Handy–Bessis bounds for the potential −1/r + r (two dimensions, ℓ = 0)

A particle in two dimensions has H = p² + V(r), with V = −1/r + r and ħ = 2m = 1. Its angular momentum is ℓ = 0. Bound the lowest level of this sector, E₀.

Bounds, including derived ones, are rounded outwards (lower ones down, upper ones up). Widths and widening factors come from the printed numbers.

The reduced radial function u obeys −u″ + Uu = Eu, with U = −0.25r⁻² − r⁻¹ + r, and vanishes at the origin like √r. The lowest state has no node, so μₜ = ∫rᵗ Gu dr, with G = √r, are the moments of a positive measure. For a test function Gh, (H − E)Gh = GR with
  R = −h″ − r⁻¹h′ + (r − r⁻¹ − E)h.
At E = E₀, ∫GRu dr = 0. Taking h = rᵗ gives
  μₜ₊₁ − Eμₜ − μₜ₋₁ − t²μₜ₋₂ = 0
With μ₀ = 1, in terms of E and μ₁,
  μ₋₁ = −E + μ₁
  μ₂ = 1 − E + μ₁ + Eμ₁
  μ₃ = 4 + E − E² + μ₁ + Eμ₁ + E²μ₁
  μ₄ = 1 + 3E + E² − E³ + 10μ₁ + 2Eμ₁ + E²μ₁ + E³μ₁
  μ₅ = 20 − 14E + 2E² + E³ − E⁴ + 17μ₁ + 27Eμ₁ + 3E²μ₁ + E³μ₁ + E⁴μ₁

Their Hankel matrix must be positive, also when weighted by r⁻¹. For instance,
  μ₂ − μ₁² = 1 − E + μ₁ + Eμ₁ − μ₁² ≥ 0
  μ₁μ₃ − μ₂² = −1 + 2E − E² + 2μ₁ + Eμ₁ + E²μ₁ − Eμ₁² ≥ 0
Where that fails, some h has R > 0, which the integral above forbids at E₀. At E = −0.26,
  h = r⁵ − 100r³ + 660r² − 1670r + 1594
  h′ = 5r⁴ − 300r² + 1320r − 1670
  h″ = 20r³ − 600r + 1320
  R = r⁶ + 0.26r⁵ − 101r⁴ + 609r³ − 1398.4r² + 1399.8r − 555.56 + 76r⁻¹
R is positive for r > 0, with minimum 3.5 at r ≈ 1.65. As h > 0 too, the local energy E + R/h exceeds E, and E₀ > −0.26 (Barta).
At E = 0.1,
  h = r³ − 8r² + 23.4r − 23.7
  h′ = 3r² − 16r + 23.4
  h″ = 6r − 16
  R = r⁴ − 8.1r³ + 23.2r² − 27.04r + 10.97 + 0.3r⁻¹
R is positive for r > 0, with minimum 0.25 at r ≈ 1.14. Here h changes sign at r ≈ 2.31. Kept only where h < 0, so that hR < 0, the test function is a trial state of energy below E, so E₀ < 0.1.
The table has the best bounds found as more moments are used, each with an exactly checked h. Diagonalization guides the search for E. The interval's width is relative to the first excitation energy in this sector, E₁ − E₀ ≈ 2.97.

moments up to | matrix size | E₀ | width | seconds
r² | 2 | none | — | 0.02
r⁴ | 3 | [−1.7, 0.01] | 0.58 | 0.03
r⁶ | 4 | [−0.24, −0.002] | 0.080 | 0.04
r⁸ | 5 | [−0.1776, −0.144] | 0.011 | 0.04
r¹⁰ | 6 | [−0.1742, −0.1717] | 8.4×10⁻⁴ | 0.05
r¹² | 7 | [−0.17320, −0.17259] | 2.1×10⁻⁴ | 0.05
r¹⁴ | 8 | [−0.172725, −0.172699] | 8.8×10⁻⁶ | 0.06
r¹⁶ | 9 | [−0.1727131, −0.172704] | 3.1×10⁻⁶ | 0.07
r²⁰ | 11 | [−0.17271104, −0.17271093] | 3.7×10⁻⁸ | 0.1

With moments up to r⁶: leaving out the matrix weighted by r⁻¹ widens the interval to [−0.45, −0.002], by a factor of 1.9. Any positive factor may multiply both the measure and the test function, which changes the recursion. With moments up to r⁶, and factors scaled to the diagonalized state's size:

factor | E₀ | width
exp(−0.6r) | [−0.179, −0.156] | 0.0077
exp(−1.4r) | [−0.1747, −0.1700] | 0.0016
exp(−4r) | [−3.0, 0.06] | 1.0

With the factor exp(−1.4r),
  R = −h″ + (2.8 − r⁻¹)h′ + (r − 1.96 + 0.4r⁻¹ − E)h
  μₜ₊₁ − [1.96 + E]μₜ + 0.4(7t + 1)μₜ₋₁ − t²μₜ₋₂ = 0
At E = −0.176,
  h = r⁵ + 300r⁴ − 1070r³ − 2400r² + 7640r + 19130
  h′ = 5r⁴ + 1200r³ − 3210r² − 4800r + 7640
  h″ = 20r³ + 3600r² − 6420r − 4800
  R = r⁶ + 298.216r⁵ − 1590.8r⁴ + 2963.88r³ − 2294.4r² + 730.24r − 79.92 + 12r⁻¹
R is positive for r > 0, with minimum 8.5 at r ≈ 0.658. Also h > 0, so E₀ > −0.176.
At E = −0.13,
  h = r³ + 10r² − 25r − 58
  h′ = 3r² + 20r − 25
  h″ = 6r + 20
  R = r⁴ + 8.17r³ − 34.5r² + 38.75r − 13.86 + 1.8r⁻¹
R is positive for r > 0, with minimum 0.31 at r ≈ 1.39. Here h changes sign at r ≈ 3.24, so E₀ < −0.13.

moments up to | E₀ with this factor | width | seconds
r² | ≥ −0.49 | — | 0.02
r⁴ | [−0.25, −0.143] | 0.036 | 0.03
r⁶ | [−0.1747, −0.1700] | 0.0016 | 0.03
r⁸ | [−0.172752, −0.17234] | 1.4×10⁻⁴ | 0.03
r¹⁰ | [−0.172740, −0.1727076] | 1.1×10⁻⁵ | 0.04
r¹² | [−0.17271137, −0.1727097] | 5.6×10⁻⁷ | 0.05
r¹⁴ | [−0.17271099, −0.17271093] | 2.0×10⁻⁸ | 0.07

E₀ is concave in the coefficient of r⁻¹ in V, with slope ⟨r⁻¹⟩. The same method gives E₀ ≥ −0.198157 at −1.01 and E₀ ≥ −0.147412 at −0.99. The chords to E₀ ≤ −0.17271093 at −1 put ⟨r⁻¹⟩ in [2.529, 2.545], and diagonalization gives 2.537.

Perturbation theory about the Coulomb potential −1.4/r, whose lowest state is √r exp(−1.4r), multiplies that state by 1 + h₁ + h₂ + …, with
  h₁ = (56r − 25r²)/140
  h₂ = (307617r² − 324100r³ + 91875r⁴)/5762400
Its partial sums, of the terms as rounded, compare with the best bounds on E₀ as follows.

order | energy term | sum | (sum − nearer bound)/(E₁ − E₀)
0 and 1 | −22/175 ≈ −0.12571 | −0.12571 | 0.016
2 | ≈ −0.05353 | −0.17924 | −0.0022
3 | ≈ 0.00900 | −0.17024 | 8.3×10⁻⁴
4 | ≈ −0.00516 | −0.17540 | −9.1×10⁻⁴
5 | ≈ 0.00680 | −0.16860 | 0.0014
6 | ≈ −0.01145 | −0.18005 | −0.0025

Let E* be the lowest level for ℓ = 1. With test functions r^(3/2) exp(−1.4r) h,
  R = −h″ + (2.8 − 3r⁻¹)h′ + (r − 1.96 + 3.2r⁻¹ − E)h
  μₜ₊₁ − [1.96 + E]μₜ + 0.4(7t + 8)μₜ₋₁ − t(t + 2)μₜ₋₂ = 0
  μ₋₁ = (49 + 25E − 25μ₁)/80
  μ₂ = (−1665 + 375E + 409μ₁ + 400Eμ₁)/400
  μ₃ = (−1585 − 23250E + 9375E² − 67959μ₁ + 29825Eμ₁ + 10000E²μ₁)/10000
At E = 2.194,
  h = r⁵ − 4r⁴ − 20r³ + 60r² + 166r + 168
  h′ = 5r⁴ − 16r³ − 60r² + 120r + 166
  h″ = 20r³ − 48r² − 120r + 120
  R = r⁶ − 8.154r⁵ + 13.816r⁴ + 50.48r³ − 219.24r² + 306.436r − 181.872 + 39.6r⁻¹
R is positive for r > 0, with minimum 0.49 at r ≈ 1.64. Also h > 0, so E* > 2.194.
At E = 2.26,
  h = r³ − 2r² − 8r − 6
  h′ = 3r² − 4r − 8
  h″ = 6r − 4
  R = r⁴ − 6.22r³ + 12.04r² − 4.84r − 6.68 + 4.8r⁻¹
R is positive for r > 0, with minimum 0.097 at r ≈ 1.03. Here h changes sign at r ≈ 4.23, so E* < 2.26.
Moments up to r¹⁴ put E* in [2.2028821, 2.20288465], and E* − E₀ in [2.37559303, 2.37559564].